The Lipkin–Meshkov–Glick model with 10 fermions: bounds from sums of squares

Ten fermions occupy two 10-fold levels a distance 2.5 apart, in the multiplet of largest quasi-spin. They have the pair-scattering term −(S₊² + S₋²)/2 and an exchange term 0.5 (S_x² + S_y²). On the 11 states of S = 5, with [S_x, S_y] = iS_z,
H = −0.5 S_x² + 1.5 S_y² + 2.5 S_z.
Bound the lowest eigenvalue E.

Bounds are rounded outwards (lower ones down, upper ones up). Gaps and percentages come from the printed numbers, unless stated otherwise.

A coherent state along the unit vector n has ⟨S_x²⟩ = 22.5 n_x² + 2.5, so ⟨H⟩ = −11.25 n_x² + 33.75 n_y² + 12.5 n_z + 2.5. At n = (√0.6864, 0, −0.56), E ≤ −12.22. At the unrounded minimum the curvatures of ⟨H⟩/S are 3.111 and 18.00, so harmonic fluctuations would lower its −12.222 by (√18.00 − √3.111)²/4, to −13.758 (uncertified). With m the projection on the unrounded best n, the states m = 4 and 3 lie 10.6 and 19.1 above m = 5, and |⟨5|H|3⟩| ≈ 5.55. Mixing m ≥ 3 gives E ≤ −13.724, m ≥ 1 gives E ≤ −14.095 and m ≥ −3 gives E ≤ −14.544.

Berezin–Lieb. H is an integral over coherent-state projectors, which resolve the identity, of a function found by S_x → 6 n_x and S_x² → 6·6.5 n_x² − 3. So E is at least that function's minimum on the sphere. The function is −19.5 n_x² + 58.5 n_y² + 15 n_z − 3. Adding 19.5 (n² − 1) and completing squares, E ≥ −3 − 19.5 − 7.5²/19.5 ≥ −25.39.

Real squares. Adding 0.5 times the Casimir S_x² + S_y² + S_z² = 30 gives H + 15 = 2 S_y² + 0.5 S_z² + 2.5 S_z. Completing each square, E ≥ −15 − 1.25²/0.5 ≥ −18.13. Equality would need the sharp values S_y = 0 and S_z = −2.5, against ΔS_x ΔS_y ≥ |⟨S_z⟩|/2 = 1.25.

Complex squares are positive too, and bring in the commutators:
A = 0.005 S_x − 0.1 iS_y, A†A = 0.000025 S_x² + 0.01 S_y² + 0.0005 S_z,
B = 0.505 S_z + 1.2, B†B = 0.255025 S_z² + 1.212 S_z + 1.44.
With 0.505 times the Casimir,
H + 15.15 = 0.005 S_x² + 2.005 S_y² + 0.505 S_z² + 2.5 S_z = A†A/0.005 + B†B/0.505 + r S_y² − 1.2²/0.505,
where r = 2.005 − 0.1²/0.005 ≈ 0.0050 > 0. So E ≥ −15.15 − 1.2²/0.505 ≥ −18.01.

Diagonalization gives E ≤ −15.01458, which is about 2.79 below the best coherent state's −12.222. Gaps are shares of that 2.79. The ground state's unrounded moments give ⟨A†A/0.005⟩ ≈ 0.62, ⟨B†B/0.505⟩ ≈ 2.4 and ⟨r S_y²⟩ ≈ 0.0023. The harmonic estimate is too high by 45%. The best sums of squares of polynomials of degree d in the spin give these bounds, beside the (uncertified) moments of their dual solutions. Each row has its own certificate, which isn't printed, so d = 1 can beat the rounded squares above.
d | operators | E ≥ | gap | ⟨S_x²⟩ | ⟨S_y²⟩ | ⟨S_z²⟩ | ⟨S_z⟩ | time
1 | 4 | −18.00115 | 107% | 24.28 | 0.06 | 5.66 | −2.38 | 20 ms
2 | 9 | −15.05334 | 1.4% | 14.07 | 0.44 | 15.48 | −3.47 | 50 ms
3 | 16 | −15.01503 | 0.016% | 13.75 | 0.45 | 15.80 | −3.53 | 0.1 s
4 | 25 | −15.01459 | 0.00036% | 13.74 | 0.45 | 15.81 | −3.53 | 0.4 s
exact | – | −15.01459 | – | 13.74 | 0.45 | 15.81 | −3.53 | –

For other spins, with the linear terms multiplied by S/5, the energy, that scale and each method's gap are below. The row S = 5 uses the figures above, and the others unrounded ones.
S | E ≤ | scale | Berezin–Lieb | real squares | d = 1 | d = 2
5/2 | −3.74 | 1.52 | 374% | 93% | 87% | 1.5%
5 | −15.01 | 2.79 | 372% | 112% | 107% | 1.4%
10 | −59.88 | 4.23 | 492% | 180% | 177% | 8.1%
20 | −243.17 | 6.89 | 608% | 244% | 242% | 12%